A donor in a prolate valley and a magnetic field

The masses along x, y and z are 1, 1 and 5. In effective atomic units H = ½(p_x + A_x)² + ½(p_y + A_y)² + 0.1p_z² − 1/r, with A = 0.1(−y, x, 0) for a field B = 0.2. Enclose E, the second level with L_z = m = −1 and odd parity under z → −z, in the 3D continuum.

Bounds are rounded outwards (lower ones down, upper ones up). Gaps and percentages come from the printed numbers.

Without the attraction the spectrum starts at E₀ = 0.1, the lowest Landau level.

Lowering every inverse mass to 0.2 and dropping the harmonic term leaves a Coulomb level with n = 4, so E ≥ −1/(2·0.2·4²) − 0.1 ≥ −0.2563.

To prove E ≥ ε, show that H − ε has at most one negative eigenvalue. For a share t of the kinetic energy, write H − ε = [t(p² + λ²)/2 − 1/r] + W. The bracket is diagonal in the Sturmians, which are Coulomb functions with the common exponent λ and ⟨1/r⟩ = 1. Its entries are tλn − 1, with n = radial nodes + ℓ + 1, so only the first few are negative. W is a sum of squares ‖Xψ‖². Projecting each Xψ on a few Sturmians can only lower it, and leaves a finite matrix (Bazley–Fox).

Take t = 0.2, λ = 1.1 and ε = −0.0611, so that W = 0.4|p_x − ip_y − 0.1i(x − iy)|² + 0.001(x² + y²) + 0.0001 in this sector, where |X|² means X†X. Drop the last term, which is positive. Let c₁ to c₈ be ψ's coefficients on (nℓ) = 3d, 4d, 5d, 5g, 6d, 6g, 7d, 7g. The bracket is nonnegative on all others, and on these it gives
  −0.34c₁² − 0.12c₂² + 0.1c₃² + 0.1c₄² + 0.32c₅² + 0.32c₆² + 0.54c₇² + 0.54c₈².
Projected on n ≤ 5, the term in |p_x − ip_y − 0.1i(x − iy)|² adds
  0.3691(c₁ + 0.8922c₂ − 0.1766c₃ + 0.9227c₄ − 0.3965c₅ + 0.4326c₆ + 0.05266c₇ − 0.06509c₈)²
  + 0.1230(c₂ + 1.644c₃ − 0.7160c₄ − 1.609c₅ + 1.868c₆ + 0.1832c₇ − 0.2265c₈)².
The term in x² + y² adds
  0.01803(c₁ − (√6/2)c₂ + (√21/7)c₃ − (5√14/28)c₄ − (√14/28)c₅ + (√35/28)c₆)²
  + 0.02705(c₂ − (3√14/7)c₃ + (5√21/63)c₄ + (3√21/14)c₅ − 0.7476c₆ − (√21/21)c₇ + 0.2697c₈)²
  + 0.01172(c₃ − (31√6/52)c₅ + (3√6/13)c₇)²
  + 0.01357(c₄ − (7√10/26)c₆ + (2√55/65)c₈)²
  + 0.002731(c₅ − (2/3)c₇)²
  + 0.008741(c₆ − (√22/11)c₈)².
The sum has the diagonal 0.0471, 0.351, 0.533, 0.502, 0.751, 0.853, 0.551, 0.552. Eliminating c₈ down to c₁ gives the pivots 0.552, 0.551, 0.838, 0.507, 0.501, 0.221, 0.053, −0.275. With only one negative pivot, E ≥ −0.0611.

Now every square is projected on n ≤ N + 1. The upper bound is Rayleigh–Ritz's on n ≤ N, with its own λ, and both are checked in interval arithmetic.
N | functions | λ | t | lower | upper | gap/binding | seconds, given λ
4 | 2 | 1.1 | 0.19 | −0.053 | 0.08 | 1.0 | 0.07
5 | 4 | 1.3 | 0.13 | −0.0364 | −0.0238 | 0.096 | 0.07
7 | 9 | 1.5 | 0.098 | −0.03117 | −0.02996 | 0.0092 | 0.05
9 | 16 | 1.5 | 0.098 | −0.030882 | −0.03071 | 0.0013 | 0.06
12 | 30 | 1.5 | 0.098 | −0.0308448 | −0.0308365 | 6.3e-5 | 0.06
16 | 56 | 2 | 0.059 | −0.030841837 | −0.030841744 | 7.1e-7 | 0.08
The binding energy obeys 0.130841744 ≤ E₀ − E ≤ 0.130841837, and relative gaps use its lower end. The earlier lower bounds fall short of the best upper one by 172% (heaviest mass) and 23% (the worked projection).

At N = 12 and ε = −0.0308448, W = 0.451|p_x − ip_y − 0.1i(x − iy)|² + 0.00049(x² + y²) + 0.051p_z² + 0.0009948. Without the term in |p_x − ip_y − 0.1i(x − iy)|², the bound is −0.15; without x² + y², the bound is −0.0391; without p_z², the bound is −0.066.

Keeping only the lowest angular momenta (up to max ℓ + 1 in the projections), at N = 12 and the same λ, with t searched afresh:
max ℓ | its weight in ψ at N = 16 (uncertified) | lower | upper
2 | 0.6129 | −0.063 | 0.049
4 | 0.3666 | −0.0338 | −0.0273
6 | 0.0188 | −0.03104 | −0.03030
8 | 0.0015 | −0.030857 | −0.030792

The best Ritz function's moments (uncertified) are ⟨1/r⟩ ≈ 0.189, ⟨x² + y²⟩ ≈ 16.4, ⟨z²⟩ ≈ 24.0, ⟨p_x² + p_y²⟩ ≈ 0.256 and ⟨p_z²⟩ ≈ 0.483.

Other levels, bounded the same way:
sector | level | lower | upper | level − E ≥ | ≤
m = 0, even in z | 1 | −0.78553 | −0.78551 | −0.75469 | −0.75466
m = 0, odd in z | 1 | −0.27569 | −0.27568 | −0.24485 | −0.24483
m = −1, even in z | 1 | −0.20070 | −0.20069 | −0.16986 | −0.16984
m = −1, odd in z | 1 | −0.10922 | −0.10921 | −0.07838 | −0.07836

Varying B:
B | E₀ | binding at least | at most
0.06 | 0.03 | 0.09513 | 0.09514
0.14 | 0.07 | 0.11860 | 0.11861
0.2 | 0.1 | 0.13084 | 0.13085
0.28 | 0.14 | 0.14364 | 0.14366